Rydberg blockade on a 16-site fragment of the simple cubic lattice, at detuning Δ = 0

Among 16 atoms, the blockaded pairs are 1–2, 1–5, 2–6, 3–4, 3–11, 4–12, 5–6, 5–13, 6–7, 6–9, 6–14, 7–8, 7–10, 8–11, 9–10, 10–11, 11–12, 11–15, 12–16, 13–14, 15–16. No such pair may be doubly excited. In units of half the Rabi frequency, H = −Σ σˣᵢ − Δk on the allowed configurations, where k counts excited atoms and Δ = 0. Bound the lowest energy E₀.

Bounds, including those on Hψ/ψ, ⟨k⟩ and the cliques' levels, are rounded outwards (lower ones down, upper ones up). Widths come from the printed bounds.

Keeping the blockade only inside the cliques {1,2}, {3,4}, {5,6}, {7,8}, {9,10}, {11,12}, {13,14}, {15,16} enlarges the space, which can only lower the energy. Each clique is then a superatom whose drive grows as √size, with lowest level −√2 > −1.415, so E₀ ≥ −8×1.415 = −11.32.

Off-diagonal elements are ≤ 0, so E₀ ≥ min Hψ/ψ for any ψ > 0 (Barta). The N(k) configurations with k excitations leave at most F(k) atoms free to be excited. Take ψ = 0.71ᵏ. Then Hψ/ψ (last column) is lowest for an excited set that leaves the most free:
k | N | such a set | its free atoms | F | −k/0.71 − 0.71F ≥
0 | 1 | {} | {1…16} | 16 | −11.36
1 | 16 | {1} | {3,4,6…16} | 13 | −10.64
2 | 99 | {1,13} | {3,4,6…12,15,16} | 11 | −10.63
3 | 308 | {2,5,14} | {3,4,7…12,15,16} | 10 | −11.33
4 | 529 | {2,5,9,14} | {3,4,7,8,11,12,15,16} | 8 | −11.32
5 | 508 | {2,5,7,9,14} | {3,4,11,12,15,16} | 6 | −11.31
6 | 258 | {2,3,5,12,14,15} | {7,8,9,10} | 4 | −11.3
7 | 60 | {2,3,5,8,12,14,15} | {9,10} | 2 | −11.28
8 | 5 | {1,3,6,8,10,12,13,15} | {} | 0 | −11.27
So this ψ gives E₀ ≥ −11.36. From above, ψ = 0.65ᵏ weights the rows by N×0.4225ᵏ ≈ 1, 6.76, 17.7, 23.2, 16.9, 6.84, 1.47, 0.144, 0.00508. The unrounded weights give ⟨k⟩ ≥ 3.018, so E₀ ≤ −(2/0.65)⟨k⟩ ≤ −9.28.

Now let ψ be any function of k. Barta gives E₀ ≥ −11.22 if every ratio r(k) = ψ(k+1)/ψ(k) has F(k)r(k) ≤ 11.22 − k/r(k−1). Rounding each down:
  r(0) = 11.22/16 → 0.7012
  r(1) = (11.22 − 1/0.7012)/13 → 0.7533
  r(2) = (11.22 − 2/0.7533)/11 → 0.7786
  r(3) = (11.22 − 3/0.7786)/10 → 0.7366
  r(4) = (11.22 − 4/0.7366)/8 → 0.7237
  r(5) = (11.22 − 5/0.7237)/6 → 0.7185
  r(6) = (11.22 − 6/0.7185)/4 → 0.7173
  r(7) = (11.22 − 7/0.7173)/2 → 0.7305
and finally 11.22 − 8/0.7305 ≈ 0.27 ≥ 0. This is a tridiagonal eigenproblem with squared off-diagonals (k+1)F(k) = 16, 26, 33, 40, 40, 36, 28, 16. Rayleigh's upper bound replaces F(k) by its mean (k+1)N(k+1)/N(k), giving 16, 2²×99/16 ≈ 24.8, 3²×308/99 ≈ 28.0, 4²×529/308 ≈ 27.5, 5²×508/529 ≈ 24.0, 6²×258/508 ≈ 18.3, 7²×60/258 ≈ 11.4, 8²×5/60 ≈ 5.33.

Barta's and Rayleigh's bounds, each optimized separately, with parameters counted after symmetry and widths relative to the 9.4925 that driving provably gains:
  ψ(k), from the two tridiagonal eigenvalues (8 parameters): [−11.2185, −9.3046], 20%
  a factor per excited atom (6 parameters): [−11.3138, −9.4361], 20%
  × a function of k (13 parameters): [−10.9323, −9.4422], 16%
  × a factor per free atom (19 parameters, 0.1 s): [−9.7072, −9.4880], 2.3%
  × second-neighbour pair factors (27 parameters, 0.1 s): [−9.6451, −9.4892], 1.6%
  eigenvector (all 1784 configurations): [−9.4926, −9.4925]

Eigenvectors also give E₀ ≥ −8.7163 at Δ = −0.25 and −10.3716 at 0.25. By concavity in Δ, the ground state's ⟨k⟩ lies between 4(9.4925 − 8.7163) = 3.1048 and 4(10.3716 − 9.4925) = 3.5164.